One biased qubit and two modes with tilted coupling

With Pauli matrices X, Y, Z and untruncated oscillators a and b, in units of a's quantum,
H = 0.5X + Z + a†a + 0.5b†b + (X + 0.5Z)(a + a†) + (0.4X + 0.2Z)(b + b†).
Bound the ground energy E from below, by sums of squares and by constraints on the ground state's moments.

Bounds are rounded outwards (lower ones down, upper ones up). Gaps and percentages come from the printed numbers, unless stated otherwise.

H is real. A Ritz state with up to 16 quanta gives E ≤ −2.60311671, which is S ≈ 1.49 below the uncoupled level at −1.118. Dropping the squares A†A with A = X + 0.5Z + a and 0.5A†A with A = 0.8X + 0.4Z + b leaves −1.65 + 0.5X + Z, so E ≥ −2.7681, a gap of 0.11 S.

Any other squares A†A may be dropped too, if what remains acts on the qubit alone. Letting A combine a, a†, b, b† and qubit operators of the same symmetry gives −2.6149, closing 93% of that gap. Further terms in A, the best pair first, with the runners-up in brackets:
Xa and Xa†: −2.6098, 96% closed (in their place, the pair with Za would reach about −2.6124 and that with Xb −2.6135).
iYa and iYa†: −2.6051, 99% closed (in their place, the pair with Xb would reach about −2.6064 and that with Za −2.6075).
Xb and Xb†: −2.60365, 99.7% closed (in their place, the pair with Za would reach about −2.60409 and that with iYb −2.60413).
iYb and iYb†: −2.6031250, 99.99% closed (in their place, the pair with Zb would reach about −2.6031452 and that with Za −2.6036245).

Pruned and rounded, such a certificate is H = R + Σ Qᵢⱼvᵢ†vⱼ, with Q positive semidefinite and given by its lower triangle:
v = (X, iY, Z, a, a†, b, b†),
Q = [1.5; −0.5, 0.501; 0.442, 0.25, 0.607; 0.936, −0.077, 0.548, 0.987; 0.064, −0.077, −0.048, 0, 0.013; 0.371, −0.037, 0.225, −0.006, 0.002, 0.496; 0.029, −0.037, −0.025, −0.002, 0.006, 0, 0.004].
Expanding reproduces H's terms with oscillators, here up to adjoints:
Xa: 0.936 + 0.064 = 1
Za: 0.548 − 0.048 = 0.5
Xb: 0.371 + 0.029 = 0.4
Zb: 0.225 − 0.025 = 0.2
a†a: 0.987 + 0.013 = 1
b†b: 0.496 + 0.004 = 0.5
iYa: 0.077 − 0.077 = 0
iYb: 0.037 − 0.037 = 0
ab: −0.002 + 0.002 = 0
b†a: −0.006 + 0.006 = 0
What remains is R = −2.625, so E ≥ −2.625. This short version closes 87% of the first gap.

Allowing every A that is linear in the oscillators is the same as minimizing ⟨H⟩ over moments of degree 2 with all ⟨A†A⟩ ≥ 0, and gives −2.6031249. An eigenstate also has ⟨[H, O]⟩ = 0, which that optimum violates. Of the most violated cases, these four gain most, with shares from unrounded bounds:
[H, Za] = −0.5 − iY − iYa − Za − 2i(Ya² + Ya†a) − 0.8i(Yab + Yb†a) has the mean 0.0036. Imposed alone, it closes 17% of what is left.
[H, Xa] = −1 + 0.5iY − Xa + 2iYa + i(Ya² + Ya†a) + 0.4i(Yab + Yb†a) has the mean −0.0017. Imposed alone, it closes 8.3% of what is left.
[H, Zb] = −0.2 − 0.4iY − iYb − 0.5Zb − 2i(Yab + Ya†b) − 0.8i(Yb² + Yb†b) has the mean 0.0017. Imposed alone, it closes 4.2% of what is left.
[H, iYa] = 0.5X − Z + 2Xa − iYa − Za + Xa² + Xa†a − 2(Za² + Za†a) + 0.4(Xab + Xb†a) − 0.8(Zab + Zb†a) has the mean 0.0040. Imposed alone, it closes 3.0% of what is left.
A ground state has ⟨O†[H, O]⟩ ≥ 0 as well, since O cannot lower its energy. The cases that limit the fourth moments are
O = a²: ⟨2Xa†²a + Za†²a + 2a†²a²⟩ ≤ 0.
O = ab: ⟨0.4Xa†b†a + 0.2Za†b†a + Xa†b†b + 0.5Za†b†b + 1.5a†b†ab⟩ ≤ 0.
O = b²: ⟨0.8Xb†²b + 0.4Zb†²b + b†²b²⟩ ≤ 0.

In the table O runs over the products whose commutator fits the degree, and ⟨Oᵢ†[H, Oⱼ]⟩ is a positive matrix.
constraints | moments | lower bound | gap/S | time
degree 2: squares | 32 | −2.6031249 | 5.5e-6 | 20 ms
and [H, O] | 32 | −2.6031207 | 2.7e-6 | 20 ms
and O†[H, O] | 32 | −2.6031207 | 2.7e-6 | 30 ms
degree 4: squares alone | 145 | −2.6031249 | 5.5e-6 | 70 ms
and O†[H, O] for O = a², ab, b² | 145 | −2.6031191 | 1.6e-6 | 80 ms
and [H, O] | 145 | −2.60311771 | 6.7e-7 | 90 ms
and O†[H, O] | 145 | −2.60311672* | 6.7e-9 | 0.2 s
*Proved, but the solver was too inaccurate to tell whether these constraints give more.
Squares of degree 4 alone gain nothing, as their quartic terms cannot cancel. The solver's residuals are bounded with the ground state's ‖aᵏψ‖ ≤ 1.5ᵏ and ‖bᵏψ‖ ≤ 1.2ᵏ, which follow from taking those powers for O. Maximizing ⟨H⟩ under the last row's constraints gives E ≤ −2.6031167 with no trial state.

With ⟨H⟩ held below the Ritz bound, the sixth row encloses these moments of the equal mixture of ground states:
moment | first row's optimum (uncertified) | proved
⟨X⟩ | −0.801 | [−0.8010, −0.8009]
⟨Z⟩ | −0.596 | [−0.5958, −0.5957]
⟨Xa⟩ | −0.896 | [−0.8958, −0.8957]
⟨Za⟩ | −0.635 | [−0.6355, −0.6354]
⟨Xb⟩ | −0.711 | [−0.7109, −0.7108]
⟨Zb⟩ | −0.515 | [−0.5155, −0.5154]
⟨a²⟩ | 1.213 | [1.2134, 1.2135]
⟨a†a⟩ | 1.208 | [1.2084, 1.2085]
⟨b†b⟩ | 0.773 | [0.7729, 0.7730]